Raising a lower bound with T1 and T2 operators, a few at a time: one C–C σ bond and one C–H σ bond of para-xylylene with its C6–H14 bond stretched to 1.25 Å

para-xylylene (C₈H₈, SMILES C=C1C=CC(=C)C=C1, with its heavy atoms numbered from the left), with its C6–H14 bond stretched from 1.08 to 1.25 Å. Bond lengths in Å: C5–C6 1.35. We keep 4 electrons in 4 atom-centred combinations of RHF/6-31G orbitals, and freeze the other 52. They are 1 = sp(C5→C6), 2 = sp(C6→C5), 3 = sp(C6→H14), 4 = s(H14).

Let a_p and b_p remove an up and a down electron from orbital p, and E_pq = a_p†a_q + b_p†b_q. Then H = Σ h_pq E_pq + ½ Σ (pq|rs) (E_pq E_rs − δ_qr E_ps) is defined by these rounded integrals, with h_pq = h_qp and (pq|rs) = (qp|rs) = (rs|pq). Any others are set to zero. That can drop small repulsion integrals, apart from their mean field, which we add to h. With that and the rounding, this H is only a model of the active space. Energies are in millihartree.
h11 = −1626, h22 = −1896, h33 = −1917, h44 = −1445, h12 = −640, h13 = −29, h14 = −47, h23 = −129, h24 = −37, h34 = −309
(11|11) = 859, (11|22) = 550, (11|33) = 396, (11|44) = 251, (22|22) = 832, (22|33) = 638, (22|44) = 341, (33|33) = 774, (33|44) = 454, (44|44) = 778
(12|12) = 15, (13|13) = 9, (23|23) = 62, (24|24) = 5, (34|34) = 12
(11|12) = 17, (11|13) = −43, (11|14) = −9, (11|23) = 7, (11|24) = 16, (11|34) = −11, (22|12) = 24, (22|13) = −2, (22|14) = −4, (22|23) = 8, (22|24) = 24, (22|34) = −27, (33|12) = −6, (33|13) = 28, (33|14) = −2, (33|23) = 25, (33|24) = 7, (33|34) = −6, (44|12) = −2, (44|13) = 18, (44|23) = 20, (44|24) = −19, (44|34) = 10
(12|13) = −4, (12|23) = 3, (13|23) = −2, (23|24) = −8, (23|34) = 5, (24|34) = −2

E₀ is the lowest energy of this finite-basis H for N↑ = 2 up and N↓ = 2 down electrons. Write u_p = a_p†a_p and d_p = b_p†b_p for the occupations. ⟨H⟩ is linear in the moments, the expectation values of normal-ordered products, which make up the reduced density matrices (RDMs). As H is real, we can take the state to be real, so that a product and its adjoint have the same moment. We also average every state over exchanging up and down, so that ⟨d1⟩ = ⟨u1⟩ and so on. Minimizing ⟨H⟩ over all values of the moments that meet a chosen set of necessary conditions is a semidefinite program, and gives a lower bound (the variational 2-RDM method, or bootstrap).

The N-representability conditions that we impose are:
- Sum rules: ⟨(N↑ − 2)X⟩ = ⟨(N↓ − 2)X⟩ = 0, where X is 1, a_p†a_q or b_p†b_q.
- The square O†O has ⟨O†O⟩ ≥ 0 for every real combination O of the operators in a chosen basis, so that their moment matrix ⟨A†B⟩ is positive semidefinite. It has a block for each way of changing N↑ and N↓, up to exchanging them: a†a (with b†b and 1), a†b, aa, ba, a†a†, a†b†, a and a†. Complete blocks give the P (pair), Q (hole pair) and G (particle–hole) conditions.

For a cubic operator O, the three-body terms cancel in the anticommutator {O†, O} = O†O + OO†, which we take as its square. So ⟨{O†, O}⟩ ≥ 0 is one more condition on the same moments (Erdahl). Cubic operators in the basis get blocks of their own, with entries ⟨{A†, B}⟩. The blocks are a†aa (with b†ba) and b†aa, which if complete give the T2 condition, and aaa and baa, which give T1. As in the T2′ condition, block a†aa can also take linear operators L′ and L″, through ⟨(O + L′)†(O + L′) + (O + L″)(O + L″)†⟩ ≥ 0.

This H is small enough to diagonalize, so we do that first. To make a trial state, we take the main kets of the exact lowest state, and optimize and round their amplitudes. This trial state, which we don't normalize, gives an upper bound. In its kets, pq creates the singlet pair a_p†b_q† + a_q†b_p†, and pp creates a_p†b_p†.
ψ = 500|12 34⟩ + 441|11 34⟩ + 435|12 33⟩ + 435|22 34⟩ + 411|11 33⟩ + 364|22 33⟩ + 349|12 44⟩ + 327|22 44⟩ + 293|11 44⟩ + 13|14 23⟩ − 13|33 44⟩ − 10|11 22⟩ − 10|11 23⟩ − 10|23 44⟩ − 8|14 22⟩ − 8|14 33⟩ − 6|13 44⟩ − 3|11 24⟩
Its energy is U ≈ −5924.933, and its correlation energy, counted from the determinant of its most occupied natural orbitals, is 30. The orbitals hold 1.01, 0.99, 1.09 and 0.91 electrons. By the gap we mean U minus the lower bound, and by a gain or loss a rise or fall of the lower bound. We also use E₀ to judge our progress and decide when to stop.

We start with every linear and quadratic operator in the basis. The bound is then −5925.622.

At each step we look for single operators or small groups that would rule out the current minimizer, and shortlist them, mainly by cheap estimates that use ψ. We try each candidate by solving again, and keep the one that raises the bound most per operator. Those that we show or work through are picked afterwards: the winner, and a sample that favours large gains and violations. Choices are made before rounding, and ties or very near ties are broken arbitrarily. Gains, losses and computed bounds follow from the rounded gaps, so a very small gain or loss shows as zero. Moments, matrix entries, weights and other diagnostics are each rounded from unrounded values, so they can disagree in the last digits, or show as zero when small. Numbers are computed in floating point unless they are called proved. Proved bounds are rounded outwards, and the windows between them come from the printed numbers, as do percentages. By the minimizer we mean the optimal moments, taken near their analytic centre if they aren't unique.

The dual solution is a certificate: it writes ⟨H⟩ as the bound plus nonnegative terms, such as weighted squares. A term's slack is its value in ψ, so the slacks add up to the gap and show where the bound, or ψ, falls short. In a tight certificate, an operator's square can therefore have a large weight only if the operator nearly annihilates ψ. A certificate's split into squares isn't unique, so squares that we quote in different places can come from different splits. If a square averages to −v at the minimizer, forcing it up to zero should raise the bound by about kv²/2, where k is its stiffness. A new operator often gains more than that, since it allows other squares too. One extra solve gives the stiffness of every square: 1/k = gᵀ(∇²Φ)⁻¹g, where g is the gradient of that average with respect to the independent moments, and Φ = −μ Σ log det is the interior-point solver's barrier, summed over the blocks and scalar inequalities, at the central path's point with μ = gap/200.

Step 1. The gap is 0.689. We try 23 candidates, and show 8.
Terms with most slack, taking at most one from each block: the square of d2 + u2 + 0.9 u1 − 1.93 + … with weight 463 has 0.27; the square of a2†b2 − 0.44 a2†b1 + 0.4 a1†b2 + 0.25 a1†b1 + … with weight 641 has 0.11.
add | lowest eigenvector of the enlarged matrix | eigenvalue −v | eigenvector's square in ψ | k | kv²/2 | gain
a3†a2a1, b1†b4a1, b2†b3a1, b3†b2a1 | a3†a2a1 − 0.1 b1†b4a1 − 0.1 b2†b3a1 + 0.024 b3†b2a1 | −0.00038 | 0.00025 | 2600000 | 0.19 | 0.170
a3†a2a1, b1†b4a1, b2†b3a1, b3†b2a1, b4†b1a1 | a3†a2a1 − 0.1 b1†b4a1 + 0.1 b3†b2a1 − 0.1 b2†b3a1 + … | −0.00048 | 0.00025 | 2100000 | 0.24 | 0.216
b1†a2a1, b1†a4a3, b4†a3a1, b4†a3a2, b4†a4a2 | 0.6 b1†a4a3 + 0.6 b1†a2a1 − 0.4 b4†a3a1 + 0.3 b4†a4a2 + … | −0.00065 | 0.00011 | 2100000 | 0.44 | 0.392
b1†a3a1, b1†a4a2, b2†a4a2, b4†a2a1, b4†a4a3 | 0.7 b4†a4a3 + 0.7 b4†a2a1 + 0.2 b1†a3a1 − 0.2 b1†a4a2 + … | −0.00058 | 0.00012 | 2400000 | 0.40 | 0.420
b1†a3a1, b1†a4a2, b4†a2a1, b4†a4a3 | 0.7 b4†a4a3 + 0.7 b4†a2a1 + 0.2 b1†a3a1 − 0.1 b1†a4a2 | −0.00050 | 0.00014 | 2500000 | 0.31 | 0.326
b2†a2a1, b3†a3a1 | b2†a2a1 − 0.022 b3†a3a1 | −0.00012 | 0.00015 | 8800000 | 0.063 | 0.058
b1a2a1, b4a3a1, b4a4a1, b4a4a2, b1a4a3 | 0.6 b1a2a1 + 0.6 b1a4a3 + 0.4 b4a4a2 − 0.3 b4a3a1 + … | −0.00065 | 0.00011 | 2100000 | 0.44 | 0.392
b4a2a1, b1a3a1, b2a3a1, b1a4a2, b4a4a3 | 0.7 b4a2a1 + 0.7 b4a4a3 − 0.2 b1a4a2 + 0.2 b1a3a1 + … | −0.00058 | 0.00012 | 2400000 | 0.40 | 0.420
We keep b1†a3a1, b1†a4a2, b2†a4a2, b4†a2a1 and b4†a4a3. The new certificate has b2†a4a2 in the square of b4†a2a1 + b4†a4a3 + 0.17 b1†a3a1 + 0.021 b2†a4a2 + …, with weight 620, and its cross terms with b2†a4a2 supply −26 of the coefficient −32 of ⟨a2†b3†b2a4⟩ in ⟨H⟩.

Step 2. The gap is 0.269. We try 25 candidates, and show 6.
Slack in each block or other part of the certificate, leaving out any that rounds to zero: a†a 0.142, a†b 0.040, aa 0.005, ba 0.024, a†a† 0.005, a†b† 0.026, b†aa 0.027.
Terms with most slack: the square of u1 + d1 − 0.97 u4 − 0.97 d4 + … with weight 138 has 0.07; the square of b4†a2a1 + b4†a4a3 + 0.17 b1†a3a1 − 0.15 b1†a4a2 + … with weight 620 has 0.027.
The minimizer has ⟨u2d4⟩ = 0.2347 (0.2337 in ψ). For A = b1†a3a1, B = b2†a3a2, C = b4†a2a1 and D = b1†a4a2,
⟨{A†, A}⟩ = ⟨u1⟩ + ⟨u1u3⟩ − ⟨u1d1⟩ − ⟨u1d3⟩ = 0.27370
⟨{A†, B}⟩ = −⟨a1†b2†b1a2⟩ = −0.279106, ⟨{B†, B}⟩ = ⟨u2⟩ + ⟨u2u3⟩ − ⟨u2d2⟩ − ⟨u2d3⟩ = 0.28453
⟨{A†, C}⟩ = −⟨a1†b2†b3a4⟩ = −0.00389, ⟨{B†, C}⟩ = ⟨a1†b2†b4a3⟩ = 0.00388, ⟨{C†, C}⟩ = ⟨u4⟩ + ⟨u1u2⟩ − ⟨u1d4⟩ − ⟨u2d4⟩ = 0.00014
⟨{A†, D}⟩ = ⟨a1†a3†a4a2⟩ = 0.2463, ⟨{B†, D}⟩ = −⟨a1†b3†b4a2⟩ = −0.2504, ⟨{C†, D}⟩ = ⟨a1†b1†b4a4⟩ = −0.0031, ⟨{D†, D}⟩ = ⟨u1⟩ − ⟨u1d2⟩ − ⟨u1d4⟩ + ⟨u2u4⟩ = 0.232
So O = A + 0.9B + 0.6C − 0.08D has ⟨{O†, O}⟩ = −0.00022, against 0.000059 in ψ.
Adding b2†a3a2 would give the enlarged matrix the lowest eigenvalue −0.00012, whose eigenvector's square has stiffness 2800000, which suggests a gain of 0.020. It gains 0.024.
Other candidates:
add | eigenvector | −v | in ψ | k | kv²/2 | gain
b2†a4a1 | 0.6 b1†a4a2 + 0.5 b4†a4a3 + 0.5 b2†a4a1 + 0.4 b4†a2a1 + … | −0.00017 | 0.000032 | 1600000 | 0.023 | 0.022
b2†a4a1, b3†a4a1, b4†a3a1 | 0.6 b4†a2a1 + 0.6 b1†a4a2 + 0.5 b2†a4a1 + 0.3 b4†a4a3 + … | −0.00026 | 0.000024 | 1500000 | 0.051 | 0.076
b3†a2a1 | 0.7 b4†a2a1 + 0.7 b3†a2a1 + 0.2 b4†a4a3 + 0.09 b1†a3a1 + … | −0.000056 | 0.000043 | 2000000 | 0.003 | 0.004
b3†a3a1 | b4†a2a1 + 0.3 b4†a4a3 + 0.09 b1†a3a1 − 0.016 b3†a3a1 + … | −0.000055 | 0.000026 | 11000000 | 0.017 | 0.020
b2a4a1, b1a4a2 | 0.7 b1a4a2 − 0.7 b2a4a1 | −0.000042 | 0.000049 | 5700000 | 0.005 | 0.004
We keep b2†a4a1, b3†a4a1 and b4†a3a1. To see why b2†a4a1 and b1†a4a2 go together, note that (b2†a4a1)†|22 34⟩ = −(b1†a4a2)†|11 34⟩. These kets have amplitudes 435 and 441 in ψ, so they cancel in the adjoint of b2†a4a1 + 0.99 b1†a4a2. Its square averages to 0.0011 in ψ, against 0.21 for b2†a4a1 alone. The new certificate has b2†a4a1 in the square of b1†a4a2 + 0.84 b2†a4a1 + 0.29 b4†a2a1 + 0.26 b4†a4a3 + …, with weight 229.

Step 3. The gap is 0.193. We try 24 candidates, and show 6.
Slack by part: a†a 0.110, a†b 0.014, aa 0.005, ba 0.021, a†a† 0.005, a†b† 0.016, b†aa 0.022.
Terms with most slack: the square of u1 + d1 − 0.57 u4 − 0.81 + … with weight 154 has 0.046; the square of b4†a2a1 + 0.85 b4†a4a3 − 0.68 b1†a4a2 − 0.43 b2†a4a1 + … with weight 352 has 0.020.
For A = b2†a3a2, B = b1†a3a1, C = b1†a4a2 and D = b2†a4a1,
⟨{A†, A}⟩ = ⟨u2⟩ + ⟨u2u3⟩ − ⟨u2d2⟩ − ⟨u2d3⟩ = 0.28395
⟨{A†, B}⟩ = −⟨a1†b2†b1a2⟩ = −0.279020, ⟨{B†, B}⟩ = ⟨u1⟩ + ⟨u1u3⟩ − ⟨u1d1⟩ − ⟨u1d3⟩ = 0.27421
⟨{A†, C}⟩ = −⟨a1†b3†b4a2⟩ = −0.24982, ⟨{B†, C}⟩ = ⟨a1†a3†a4a2⟩ = 0.24603, ⟨{C†, C}⟩ = ⟨u1⟩ − ⟨u1d2⟩ − ⟨u1d4⟩ + ⟨u2u4⟩ = 0.23139
⟨{A†, D}⟩ = ⟨a1†a4†a3a2⟩ = 0.23487, ⟨{B†, D}⟩ = −⟨a1†b4†b3a2⟩ = −0.23168, ⟨{C†, D}⟩ = −⟨a1†b1†b2a2⟩ = −0.22004, ⟨{D†, D}⟩ = ⟨u2⟩ + ⟨u1u4⟩ − ⟨u1d2⟩ − ⟨u2d4⟩ = 0.21005
So O = A + 0.96B + 0.56C + 0.53D has ⟨{O†, O}⟩ = −0.00017, against 0.000047 in ψ.
Adding b2†a3a2 would give eigenvalue −0.00012 and stiffness 3800000, so we expect 0.027. It gains 0.034.
Gains from other candidates: b3†a3a1 → 0.008; b3†a4a2 → 0.012; b3†a4a3 → 0.005; b4†a3a2 → 0.016; b4a3a2 and b3a4a2 → 0.002.
We keep b2†a3a2, which takes two electrons from sp(C6→C5) and sp(C6→H14) and puts one into sp(C6→C5). Note that b1†a3a1|12 34⟩ = −b2†a3a2|12 34⟩ and b1†a3a1|14 23⟩ = b2†a3a2|12 34⟩. In ψ, |12 34⟩ and |14 23⟩ have amplitudes 500 and 13, so they cancel in b1†a3a1 + 0.97 b2†a3a2. Its square averages to 0.0001 in ψ, against 0.27 for b1†a3a1 alone. The new certificate has b2†a3a2 in the square of b1†a3a1 + 0.93 b4†a2a1 + 0.89 b2†a3a2 + 0.16 b2†a4a1 + …, with weight 306.

Step 4. The gap is 0.159. We try 22 candidates, and show 8.
The minimizer has ⟨a2†b3†b2a3⟩ = −0.0058 (−0.0044 in ψ; coefficient 124 in ⟨H⟩, counting every term with this moment) and ⟨u2d4⟩ = 0.2349 (0.2337 in ψ). For A = b3†a4a3, B = b2†a4a2, C = b1†a4a1 and D = b2†a3a1,
⟨{A†, A}⟩ = ⟨u3⟩ + ⟨u3u4⟩ − ⟨u3d3⟩ − ⟨u3d4⟩ = 0.00026
⟨{A†, B}⟩ = −⟨a2†b3†b2a3⟩ = 0.005804, ⟨{B†, B}⟩ = ⟨u2⟩ + ⟨u2u4⟩ − ⟨u2d2⟩ − ⟨u2d4⟩ = 0.27277
⟨{A†, C}⟩ = −⟨a1†b3†b1a3⟩ = −0.005778, ⟨{B†, C}⟩ = −⟨a1†b2†b1a2⟩ = −0.27898, ⟨{C†, C}⟩ = ⟨u1⟩ + ⟨u1u4⟩ − ⟨u1d1⟩ − ⟨u1d4⟩ = 0.28549
⟨{A†, D}⟩ = ⟨a1†b3†b2a4⟩ = 0.00439, ⟨{B†, D}⟩ = ⟨a1†a3†a4a2⟩ = 0.24534, ⟨{C†, D}⟩ = −⟨a1†b3†b4a2⟩ = −0.25016, ⟨{D†, D}⟩ = ⟨u2⟩ + ⟨u1u3⟩ − ⟨u1d2⟩ − ⟨u2d3⟩ = 0.2311
So O = A − 0.88B − 0.73C + 0.12D has ⟨{O†, O}⟩ = −0.00019, against 0.00042 in ψ.
Adding b1†a4a1, b2†a3a1 and b3†a4a3 would give eigenvalue −0.00034 and stiffness 410000, so we expect 0.024. They gain 0.030, and separately they gain 0.004, 0.003 and 0.007.
Other candidates:
add | eigenvector | −v | in ψ | k | kv²/2 | gain
b1†a2a1 | 0.5 b4†a2a1 − 0.5 b1†a4a2 − 0.4 b1†a2a1 + 0.4 b1†a3a1 + … | −0.000042 | 0.000019 | 2400000 | 0.002 | 0.006
b3†a2a1 | 0.6 b3†a2a1 + 0.6 b1†a4a2 + 0.5 b2†a4a1 + 0.2 b4†a2a1 + … | −0.000085 | 0.000048 | 1000000 | 0.004 | 0.006
b3†a3a1 | 0.6 b1†a4a2 + 0.5 b4†a2a1 + 0.5 b2†a4a1 − 0.07 b3†a3a1 + … | −0.000087 | 0.000095 | 1300000 | 0.005 | 0.016
b3†a4a2 | 0.6 b1†a4a2 + 0.4 b2†a4a1 + 0.4 b4†a2a1 − 0.08 b3†a4a2 + … | −0.00012 | 0.000085 | 1100000 | 0.008 | 0.023
b3†a4a3 | 0.7 b3†a4a3 + 0.5 b1†a4a2 + 0.4 b2†a4a1 + 0.2 b2†a3a2 + … | −0.00016 | 0.000026 | 280000 | 0.004 | 0.007
b4†a4a1 | 0.6 b1†a4a2 + 0.5 b4†a2a1 + 0.5 b2†a4a1 + 0.06 b4†a4a1 + … | −0.000082 | 0.000094 | 1400000 | 0.005 | 0.014
b4†a3a2 | 0.5 b4†a2a1 + 0.5 b1†a4a2 + 0.4 b2†a4a1 + 0.09 b4†a3a2 + … | −0.00014 | 0.000067 | 1000000 | 0.010 | 0.026
We keep b4†a3a2, which takes two electrons from sp(C6→C5) and sp(C6→H14) and puts one into s(H14).

Step 5. The gap is 0.133. We try 22 candidates, and show 7.
Slack by part: a†a 0.063, a†b 0.014, aa 0.003, ba 0.018, a†a† 0.003, a†b† 0.013, b†aa 0.019.
Terms with most slack: the square of u1 + d1 + 0.63 u4 − 2.17 + … with weight 378 has 0.030; the square of b1†a4a2 + 0.75 b2†a4a1 − 0.65 b4†a2a1 − 0.42 b1†a3a1 + … with weight 538 has 0.017; the square of a2†b1 − 0.97 a1†b2 − 0.93 a2†b2 + 0.82 a1†b1 + … with weight 297 has 0.011.
The minimizer has ⟨a1†b1†b3a3⟩ = −0.0019 (−0.0026 in ψ; coefficient 18 in ⟨H⟩). For A = b3a4a3, B = b1a4a1 and C = b2a4a2,
⟨{A†, A}⟩ = 1 − 2⟨u3⟩ − ⟨u4⟩ + ⟨u3u4⟩ + ⟨u3d3⟩ + ⟨u3d4⟩ = 0.000081
⟨{A†, B}⟩ = ⟨a1†b1†b3a3⟩ = −0.00189, ⟨{B†, B}⟩ = 1 − 2⟨u1⟩ − ⟨u4⟩ + ⟨u1u4⟩ + ⟨u1d1⟩ + ⟨u1d4⟩ = 0.21042
⟨{A†, C}⟩ = ⟨a2†b2†b3a3⟩ = −0.00234, ⟨{B†, C}⟩ = ⟨a1†b1†b2a2⟩ = 0.22008, ⟨{C†, C}⟩ = 1 − 2⟨u2⟩ − ⟨u4⟩ + ⟨u2u4⟩ + ⟨u2d2⟩ + ⟨u2d4⟩ = 0.23103
So O = A − 0.4B + 0.4C has ⟨{O†, O}⟩ = −0.000073, against 0.00012 in ψ.
Adding b1a4a1, b2a4a2 and b3a4a3 would give eigenvalue −0.000068 and stiffness 1800000, so we expect 0.004. They gain 0.004, though none of them helps alone.
Other candidates:
add | eigenvector | −v | in ψ | k | kv²/2 | gain
b1†a4a1 | 0.5 b2†a4a2 + 0.5 b1†a3a1 + 0.4 b1†a4a1 + 0.4 b2†a3a2 + … | −0.000020 | 0.000014 | 2400000 | <0.001 | 0.003
b1†a4a1, b1†a3a2, b3†a4a3 | 0.7 b3†a4a3 − 0.4 b2†a4a2 − 0.3 b1†a4a1 + 0.3 b1†a4a2 + … | −0.00026 | 0.000024 | 470000 | 0.016 | 0.017
b1†a4a1, b2†a3a1, b3†a4a3 | 0.7 b3†a4a3 − 0.4 b2†a4a2 − 0.3 b1†a4a1 + 0.3 b1†a4a2 + … | −0.00027 | 0.000030 | 470000 | 0.017 | 0.018
b3†a2a1 | 0.7 b3†a2a1 + 0.5 b1†a4a2 + 0.5 b2†a4a1 + 0.2 b4†a2a1 + … | −0.000092 | 0.000033 | 1100000 | 0.005 | 0.005
b3†a3a1 | 0.6 b4†a2a1 − 0.6 b4†a4a3 − 0.4 b1†a3a1 + 0.1 b3†a3a1 + … | −0.000080 | 0.000031 | 4300000 | 0.014 | 0.040
b3†a4a3 | 0.7 b3†a4a3 + 0.5 b1†a4a2 + 0.4 b2†a4a1 − 0.2 b4†a4a3 + … | −0.00013 | 0.000032 | 340000 | 0.003 | 0.006
We keep b3†a3a1, which takes two electrons from sp(C5→C6) and sp(C6→H14) and puts one into sp(C6→H14). The new certificate has b3†a3a1 in the square of b4†a2a1 − 0.68 b4†a4a3 + 0.4 b1†a4a2 + 0.11 b3†a3a1 − 0.024 b2†a3a2 + …, with weight 608, and its cross terms with b3†a3a1 supply 3.2 of the coefficient 12 of ⟨a1†b2†b3a2⟩ in ⟨H⟩.

Step 6. The gap is 0.093. We try 22 candidates, and show 7.
(a) For A = b2†a2a1, B = b4†a4a3, C = b2†a3a2 and D = b3†a3a1,
⟨{A†, A}⟩ = ⟨u2⟩ + ⟨u1u2⟩ − ⟨u1d2⟩ − ⟨u2d2⟩ = 0.000173
⟨{A†, B}⟩ = 0, ⟨{B†, B}⟩ = ⟨u4⟩ + ⟨u3u4⟩ − ⟨u3d4⟩ − ⟨u4d4⟩ = 0.000158
⟨{A†, C}⟩ = −⟨u2a1†a3⟩ + ⟨d2a1†a3⟩ = −0.00355, ⟨{B†, C}⟩ = ⟨a2†b4†b2a4⟩ = 0.00476, ⟨{C†, C}⟩ = ⟨u2⟩ + ⟨u2u3⟩ − ⟨u2d2⟩ − ⟨u2d3⟩ = 0.285
⟨{A†, D}⟩ = −⟨a2†b3†b2a3⟩ = 0.0047, ⟨{B†, D}⟩ = ⟨a1†b4†b3a4⟩ = −0.0019, ⟨{C†, D}⟩ = −⟨a1†b2†b3a2⟩ = 0.003, ⟨{D†, D}⟩ = ⟨u3⟩ + ⟨u1u3⟩ − ⟨u1d3⟩ − ⟨u3d3⟩ = 0.30
So O = A − 0.9B + 0.03C − 0.02D has ⟨{O†, O}⟩ = −0.000053, against 0.000012 in ψ.
Adding b2†a2a1 would give eigenvalue −0.000091 and stiffness 2400000, so we expect 0.010. It gains 0.025.
(b) The minimizer has ⟨a1†b1†b3a3⟩ = −0.0022 (−0.0026 in ψ; coefficient 18 in ⟨H⟩). For A = b3a4a3, B = b1a4a1 and C = b2a4a2,
⟨{A†, A}⟩ = 1 − 2⟨u3⟩ − ⟨u4⟩ + ⟨u3u4⟩ + ⟨u3d3⟩ + ⟨u3d4⟩ = 0.000110
⟨{A†, B}⟩ = ⟨a1†b1†b3a3⟩ = −0.00224, ⟨{B†, B}⟩ = 1 − 2⟨u1⟩ − ⟨u4⟩ + ⟨u1u4⟩ + ⟨u1d1⟩ + ⟨u1d4⟩ = 0.21047
⟨{A†, C}⟩ = ⟨a2†b2†b3a3⟩ = −0.00272, ⟨{B†, C}⟩ = ⟨a1†b1†b2a2⟩ = 0.22008, ⟨{C†, C}⟩ = 1 − 2⟨u2⟩ − ⟨u4⟩ + ⟨u2u4⟩ + ⟨u2d2⟩ + ⟨u2d4⟩ = 0.23099
So O = A − 0.4B + 0.4C has ⟨{O†, O}⟩ = −0.000066, against 0.00012 in ψ.
Adding b1a4a1, b2a4a2 and b3a4a3 would give eigenvalue −0.000059 and stiffness 1200000, so we expect 0.002. They gain 0.002, though none of them helps alone.
Gains from other candidates: b1†a2a1 → 0.005; b1†a4a1 → 0.003; b3†a3a2 → 0.020; b3†a4a2 → 0.018; b3†a4a3 → 0.006.
We keep b2†a2a1, which takes two electrons from sp(C5→C6) and sp(C6→C5) and puts one into sp(C6→C5).

Step 7. The gap is 0.068. We try 18 candidates, and show 6.
add | eigenvector | −v | in ψ | k | kv²/2 | gain
b1†a2a1 | 0.7 b1†a2a1 − 0.5 b4†a2a1 − 0.3 b2†a2a1 + 0.2 b3†a4a1 + … | −0.000055 | 0.0000092 | 2900000 | 0.004 | 0.008
b2†a3a1 | 0.8 b4†a2a1 + 0.4 b2†a2a1 + 0.3 b1†a4a2 + 0.021 b2†a3a1 + … | −0.0000039 | 0.0000036 | 150000000 | 0.001 | 0.002
b2†a4a3 | 0.9 b2†a4a3 − 0.3 b1†a3a1 − 0.3 b4†a4a3 − 0.2 b2†a3a2 + … | −0.000030 | 0.0000047 | 9700000 | 0.004 | 0.009
b3†a2a1 | 0.6 b3†a2a1 + 0.6 b1†a4a2 + 0.5 b2†a4a1 + 0.2 b2†a2a1 + … | −0.000057 | 0.000021 | 1300000 | 0.002 | 0.005
b3†a4a2 | 0.6 b3†a4a2 + 0.3 b4†a3a2 + 0.3 b4†a2a1 + 0.3 b4†a4a3 + … | −0.00010 | 0.000011 | 1400000 | 0.007 | 0.014
b1a4a1, b2a4a2, b3a4a3 | 0.9 b3a4a3 − 0.3 b1a4a1 + 0.3 b2a4a2 | −0.000023 | 0.000083 | 1300000 | <0.001 | 0.001
We keep b3†a4a2, which takes two electrons from sp(C6→C5) and s(H14) and puts one into sp(C6→H14). Note that (b4†a3a2)†|12 44⟩ = −(b3†a4a2)†|12 33⟩. These kets have amplitudes 349 and 435 in ψ, so they cancel in the adjoint of b4†a3a2 + 0.8 b3†a4a2. Its square averages to 0.013 in ψ, against 0.19 for b4†a3a2 alone. The new certificate has b3†a4a2 in the square of b3†a4a2 + 0.59 b4†a3a2 − 0.41 b3†a3a1 − 0.37 b4†a3a1 + …, with weight 325.

Step 8. The gap is 0.054. We try 16 candidates, and show 9.
Slack by part: a†a 0.026, a†b 0.001, aa 0.001, ba 0.005, a†a† 0.001, a†b† 0.008, b†aa 0.012.
add | eigenvector | −v | in ψ | k | kv²/2 | gain
b1†a2a1 | 0.6 b1†a2a1 − 0.4 b2†a2a1 − 0.4 b4†a2a1 − 0.3 b3†a4a2 + … | −0.000063 | 0.0000020 | 2400000 | 0.005 | 0.010
b1†a4a1 | 0.4 b2†a4a2 + 0.4 b1†a4a1 + 0.4 b2†a2a1 − 0.4 b1†a3a1 + … | −0.000017 | 0.0000014 | 8600000 | 0.001 | 0.004
b1†a3a2, b3†a2a1, b3†a4a3 | 0.6 b3†a4a3 + 0.5 b1†a4a2 + 0.4 b2†a4a1 + 0.4 b3†a2a1 + … | −0.000094 | 0.0000023 | 610000 | 0.003 | 0.023
b2†a3a1 | 0.7 b3†a4a2 + 0.4 b4†a3a2 + 0.3 b4†a2a1 + 0.04 b2†a3a1 + … | −0.000012 | 0.0000006 | 96000000 | 0.007 | 0.006
b2†a4a3 | 0.7 b2†a4a3 − 0.5 b3†a4a2 − 0.3 b4†a3a2 − 0.2 b1†a3a1 + … | −0.000027 | 0.0000026 | 3300000 | 0.001 | 0.003
b3†a3a2 | 0.6 b3†a4a2 + 0.5 b4†a3a1 + 0.4 b4†a3a2 + 0.2 b3†a3a2 + … | −0.000061 | 0.0000048 | 11000000 | 0.020 | 0.016
b3†a4a3 | 0.6 b3†a4a3 + 0.5 b1†a4a2 + 0.4 b2†a4a1 + 0.3 b4†a4a3 + … | −0.000057 | 0.000010 | 560000 | 0.001 | 0.006
b4†a4a1 | 0.6 b4†a4a1 + 0.5 b3†a3a1 + 0.4 b3†a4a2 + 0.3 b4†a3a2 + … | −0.000021 | 0.0000014 | 7300000 | 0.002 | 0.004
b4†a4a2 | 0.5 b3†a4a2 − 0.4 b4†a2a1 + 0.4 b4†a3a1 − 0.2 b4†a4a2 + … | −0.000035 | 0.000010 | 7600000 | 0.005 | 0.014
We keep b3†a3a2, which takes two electrons from sp(C6→C5) and sp(C6→H14) and puts one into sp(C6→H14).

With 14 operators added, the bound is −5924.971 and the gap is 0.038. We stop here, because little is left to gain in this way.

To judge what completing one block would gain, we can add up kv²/2 over the negative eigenvectors that it would have at the last minimizer:
block | lowest eigenvalue | Σ kv²/2 | gain
a†aa | −0.00016 | 0.091 | 0.033
b†aa | −0.000087 | 0.023 | 0.019
aaa | 0 | 0 | 0.000
baa | −0.000087 | 0.023 | 0.019
Completing every cubic block would leave a gap of 0.005.

The sum-of-squares certificate for the conditions that we chose, rounded to rational numbers and verified in exact arithmetic, proves E₀ ≥ −5924.971. These are some of its main squares:
weight | operator | slack
264 | u1 + 0.81 u4 + 0.54 d1 − 1.16 + … | 0.008
725 | b4†a4a3 − 0.27 b2†a2a1 − 0.16 b1†a4a2 + 0.13 b3†a4a2 + … | 0.0002
593 | b2†a2a1 − 0.21 b4†a3a2 − 0.12 b3†a4a2 + 0.09 b1†a3a1 + … | 0.001
473 | b3†a4a2 + 0.61 b4†a3a2 − 0.34 b3†a3a1 + 0.13 b3†a3a2 + … | 0.002
462 | b1†a4a2 + 0.83 b2†a4a1 + 0.24 b2†a3a2 + 0.07 b4†a3a2 + … | 0.001
360 | b1†a3a1 + 0.93 b2†a3a2 − 0.1 b4†a3a2 − 0.07 b3†a3a1 + … | 0.0001
Note that (b3†a4a2)†|11 33⟩ = (b3†a3a1)†|12 34⟩. These kets have amplitudes 411 and 500 in ψ, so they cancel in the adjoint of b3†a4a2 − 0.82 b3†a3a1. Its square averages to 0.0043 in ψ, against 0.21 for b3†a4a2 alone.

With the trial state, we have proved −5924.971 ≤ E₀ ≤ −5924.932, a window of 0.039, or 0.13% of ψ's correlation energy. Our earlier diagonalization gave E₀ ≈ −5924.937, so the lower bound is off by 0.034 and the upper by 0.005.